Boundary terms in a cluster bound for the Hubbard model on a chain with triangles, four-rings, pentagons and four sites per cell at n = 1

Spin-½ electrons move on an infinite one-dimensional lattice with sites A, B, C and D in each cell. Each cell's bonds, with the far end's cell offset in brackets, are of five types:
  α: A–B, B–C
  β: A–C
  γ: A–D, C–D
  δ: B–B(1)
  ζ: C–D(1), D–A(1)
Each site has four bonds.

  H = −Σ_bonds t T_ij + Σ_sites U d_i,

with T_ij = Σ_σ (c†_iσ c_jσ + h.c.), n_i = n_i↑ + n_i↓ and d_i = n_i↑ n_i↓. Here t = 1 and U = 1. There is n = 1 electron per site, and e is the ground-state energy per site.

Take the clusters I = A0 B0 C0 D0 A1 and II = A0 B0 C0 D0 B1, with sites numbered 1 to 5 in that order. Sites are named by position, so B1 is site B of cell 1. Which equalities between the means of equivalent operators raise their lower bound on e most, starting from equal weights?

Bounds are rounded outwards (lower ones down, upper ones up). Gaps and percentages come from the printed numbers.

Averaging a ground state over the lattice's symmetries keeps its energy and gives equivalent terms equal means. The equivalent sites are A ~ C. So if a cluster operator h has the same total coefficient, for each type of term, as one cell of H − μ Σ n_i, then 4e − 4μ = ⟨h⟩, which is at least the lowest level λ of h over all sectors of particle number and Sᶻ. Each bound has its own best μ, and a cluster's means refer to a mixture of the lowest states of h with the right density. Cluster I has the bonds α 12 23, β 13, γ 14 34, ζ 45. Cluster II has the bonds α 12 23, β 13, γ 14 34, δ 25. Equal weights on all their symmetric copies give
  h on I = −0.5(T_12 + T_13 + T_14 + T_23 + T_34) − 2 T_45 + 0.4(d_1 + d_3 + d_5) + (1/3) d_2 + 0.5 d_4 − μ[0.4(n_1 + n_3 + n_5) + (1/3) n_2 + 0.5 n_4],
  h on II = −0.5(T_12 + T_13 + T_14 + T_23 + T_34) − T_25 + 0.4(d_1 + d_3) + (1/3)(d_2 + d_5) + 0.5 d_4 − μ[0.4(n_1 + n_3) + (1/3)(n_2 + n_5) + 0.5 n_4],
and, adding the two λ, e ≥ −2.1662 at μ ≈ 1.57. The largest sector has 100 states. Some of the means that should agree are (uncertified)
  d_1 in I 0.227, d_3 in I 0.227, d_5 in I 0.232, d_1 in II 0.128, d_3 in II 0.128;
  d_2 in I 0.100, d_2 in II 0.235, d_5 in II 0.307;
  d_4 in I 0.247, d_4 in II 0.298;
  T_12 in I 1.289, T_23 in I 1.289, T_12 in II 0.585, T_23 in II 0.585;
  T_13 in I 0.402, T_13 in II 1.556;
  T_14 in I 0.343, T_34 in I 0.343, T_14 in II 0.681, T_34 in II 0.681;
  n_1 in I 1.099, n_3 in I 1.099, n_5 in I 0.992, n_1 in II 0.787, n_3 in II 0.787;
  n_2 in I 0.690, n_2 in II 0.999, n_5 in II 1.146;
  n_4 in I 1.019, n_4 in II 1.282.

Upper bounds come from trial states. Uncorrelated sites, filled at random so as to minimize just the on-site terms, have energy 0. A Hartree–Fock state with no appreciable local spins and about equal densities on equivalent sites gives e ≤ −1.4897. Matrix-product states of bond dimension 16, 40 and 100 give e ≤ −1.4093, −1.4703 and −1.4933. A gap is the distance from a lower bound to −1.4933, relative to the energy 1.4933 gained over the uncorrelated sites.

If operators F and G are equivalent in the lattice, a multiple of F − G may be added to h, and the best one forces ⟨F⟩ = ⟨G⟩. We write X_ij = Σ_σ (c†_iσ c_jσ + h.c.) n_i,−σ and Y_ij = Σ_σ (c†_iσ c_jσ + h.c.)(n_i,−σ − n_j,−σ)². For the five types of operator whose means disagree most, among simple ones on up to three orbitals, imposing just the most violated relation gives
  n_2 T_13 in II − n_2 T_13 in I, with mean 1.583: e ≥ −2.1635;
  n_4 T_13 in II − n_4 T_13 in I, with mean 1.435: e ≥ −2.1647;
  T_13 in II − T_13 in I, with mean 1.154: e ≥ −2.1648;
  Y_13 in II − Y_13 in I, with mean 1.107: e ≥ −2.1649;
  n_1 T_23 in I − n_1 T_23 in II, with mean 1.044: e ≥ −2.1644.
Each step below makes such trials and keeps the best, reoptimizing all coefficients. An arrow is a translation, and ~ another symmetry.
step | F | G | their sites | ⟨F⟩, ⟨G⟩ before | both after | lower bound | its rise as a share of the starting gap
1 | n_2 T_13 in II | n_2 T_13 in I | B0 A0 C0 → B0 A0 C0 | 1.468, −0.115 | 0.557 | −2.1635 | 0.4%
2 | n_1 n_2 n_3 in II | n_1 n_2 n_3 in I | A0 B0 C0 → A0 B0 C0 | 1.184, 0.026 | 0.374 | −2.1603 | 0.5%
3 | n_4 in II | n_4 in I | D0 → D0 | 1.291, 1.021 | 1.066 | −2.1496 | 1.6%
4 | n_1 n_3 n_4 in I | n_1 n_3 n_4 in II | A0 C0 D0 → A0 C0 D0 | 0.772, 0.380 | 0.698 | −2.1472 | 0.4%
5 | X_43 in II | X_41 in I | D0 C0 ~ D0 A0 | 0.528, 0.197 | 0.238 | −2.1417 | 0.8%
6 | X_41 in II | X_43 in I | D0 A0 ~ D0 C0 | 0.722, 0.195 | 0.241 | −2.1224 | 2.9%
7 | T_34 in II | T_34 in I | C0 D0 → C0 D0 | 0.816, 0.425 | 0.482 | −2.1213 | 0.2%
8 | T_14 in II | T_14 in I | A0 D0 → A0 D0 | 0.932, 0.416 | 0.490 | −2.1159 | 0.8%
9 | n_2 n_4 in I | n_2 n_4 in II | B0 D0 → B0 D0 | 1.289, 1.064 | 1.123 | −2.1087 | 1.1%
10 | d_5 in II | d_2 in I | B1 → B0 | 0.333, 0.168 | 0.279 | −2.1028 | 0.9%
11 | n_5 in I | n_1 in I | A1 → A0 | 1.015, 0.850 | 0.995 | −2.1007 | 0.3%
12 | n_1 n_2 n_4 in I | n_2 n_3 n_4 in I | A0 B0 D0 ~ B0 C0 D0 | 1.099, 0.767 | 0.932 | −2.0963 | 0.7%
13 | X_25 in I | X_53 in II | B0 A1 ~ B1 C0 | −0.131, −0.275 | −0.204 | −2.0950 | 0.2%
14 | d_4 T_13 in I | d_4 T_13 in II | D0 A0 C0 → D0 A0 C0 | 0.405, 0.280 | 0.397 | −2.0918 | 0.5%
15 | n_4 T_13 in II | n_4 T_13 in I | D0 A0 C0 → D0 A0 C0 | 1.711, 1.557 | 1.656 | −2.0868 | 0.7%

At step 6 the largest mismatch, 1.247 between n_3 T_14 in II and n_1 T_34 in II, would have gained 0.0049, against 0.0193 for the one kept. Steps 1, 2, 4, 5, 6, 9, 12, 13, 14 and 15 bring in operators that h did not contain. Rounded to three decimals, the final certificate, at μ = 1.358, adds to h
  0.038(n_2 T_13 in II − n_2 T_13 in I) + 0.034(n_1 n_2 n_3 in II − n_1 n_2 n_3 in I) + 0.213(n_4 in II − n_4 in I) − 0.099(n_1 n_3 n_4 in I − n_1 n_3 n_4 in II) + 0.031(X_43 in II − X_41 in I) + 0.032(X_41 in II − X_43 in I) + 0.358(T_34 in II − T_34 in I) + 0.352(T_14 in II − T_14 in I) + 0.14(n_2 n_4 in I − n_2 n_4 in II) + 0.287(d_5 in II − d_2 in I) + 0.379(n_5 in I − n_1 in I) + 0.116(n_1 n_2 n_4 in I − n_2 n_3 n_4 in I) + 0.048(X_25 in I − X_53 in II) + 0.249(d_4 T_13 in I − d_4 T_13 in II) + 0.258(n_4 T_13 in II − n_4 T_13 in I).
With 0, 1, 2, … electrons the lowest levels are about 0.00, −3.12, −6.19, −7.54, −8.849, −8.849, −8.849, −8.805, −8.68, −6.79, −4.71 on I; 0.00, −1.83, −3.56, −4.34, −4.930, −4.930, −4.931, −4.81, −4.40, −3.35, −2.16 on II. The proved minima give e ≥ [−8.8492 − 4.9310 + 1.358 × 4]/4 ≥ −2.0871. A separate certificate, not shown, has less rounded coefficients, and its own minima over all particle numbers give −2.0868.

Optimizing the weights of H's terms imposes 21 relations and gives −2.0776. Whole families, with S_i the spin at i, P_ij = c†_i↑ c†_i↓ c_j↓ c_j↑ + h.c., S_ij = ½ c†_i σ c_j + h.c. (σ being the Pauli matrices) and R_kij = c†_k↑ c†_k↓ (c_i↓ c_j↑ + c_j↓ c_i↑) + h.c., add to that:
family | more relations | lower bound | share of that gap closed
+ T_ij | 2 | −2.0747 | 0.5%
+ X_ij | 21 | −2.0749 | 0.5%
+ Y_ij | 9 | −2.0759 | 0.3%
+ S_i·S_j | 9 | −2.0770 | 0.1%
+ n_i d_j | 21 | −2.0771 | 0.1%
+ n_i n_j | 9 | −2.0772 | 0.1%
+ n_k S_i·S_j | 17 | −2.0773 | 0.1%
+ the families on up to two orbitals together | 89 | −2.0729 | 0.8%
The single families' largest mismatches at the optimized weights are T_25 in I −0.335 against T_35 in II −0.516; X_25 in I −0.204 against X_53 in II −0.294; Y_25 in I −0.175 against Y_35 in II −0.273; S_2·S_5 in I −0.009 against S_3·S_5 in II −0.025; n_1 d_2 in II 0.208 against n_1 d_2 in I 0.197; n_1 n_4 in I 0.995 against n_1 n_4 in II 0.974; n_4 S_1·S_3 in I −0.325 against n_4 S_1·S_3 in II −0.336.
The families d_i d_j, d_k S_i·S_j, S_k·S_ij, P_ij, n_k T_ij, d_k T_ij, n_k n_i n_j and R_kij, with 108 relations in all, gain next to nothing alone and have no row. The last row took 3 s from a warm start, and the 15 chosen relations reach 85% of its gain over their starting point.

The gap 0.5796 of the best bound splits among the terms of H by the difference of their uncertified means:
term | coefficient per site | mean in the bound | in the best trial state | part of the gap
d_i on A and C | 0.5 | 0.174 | 0.166 | −0.004
d_i on B | 0.25 | 0.269 | 0.244 | −0.006
d_i on D | 0.25 | 0.312 | 0.367 | 0.014
T_ij on α bonds | −0.5 | 0.654 | 0.888 | −0.117
T_ij on β bonds | −0.25 | 1.543 | 0.986 | 0.139
T_ij on γ bonds | −0.5 | 0.493 | 0.669 | −0.088
T_ij on δ bonds | −0.25 | 1.741 | 0.888 | 0.213
T_ij on ζ bonds | −0.5 | 1.821 | 0.964 | 0.429

Result: −2.0729 ≤ e ≤ −1.4933, a gap of 39%. The lower bound comes from adding the families on up to two orbitals together, by a separate certificate that is not shown.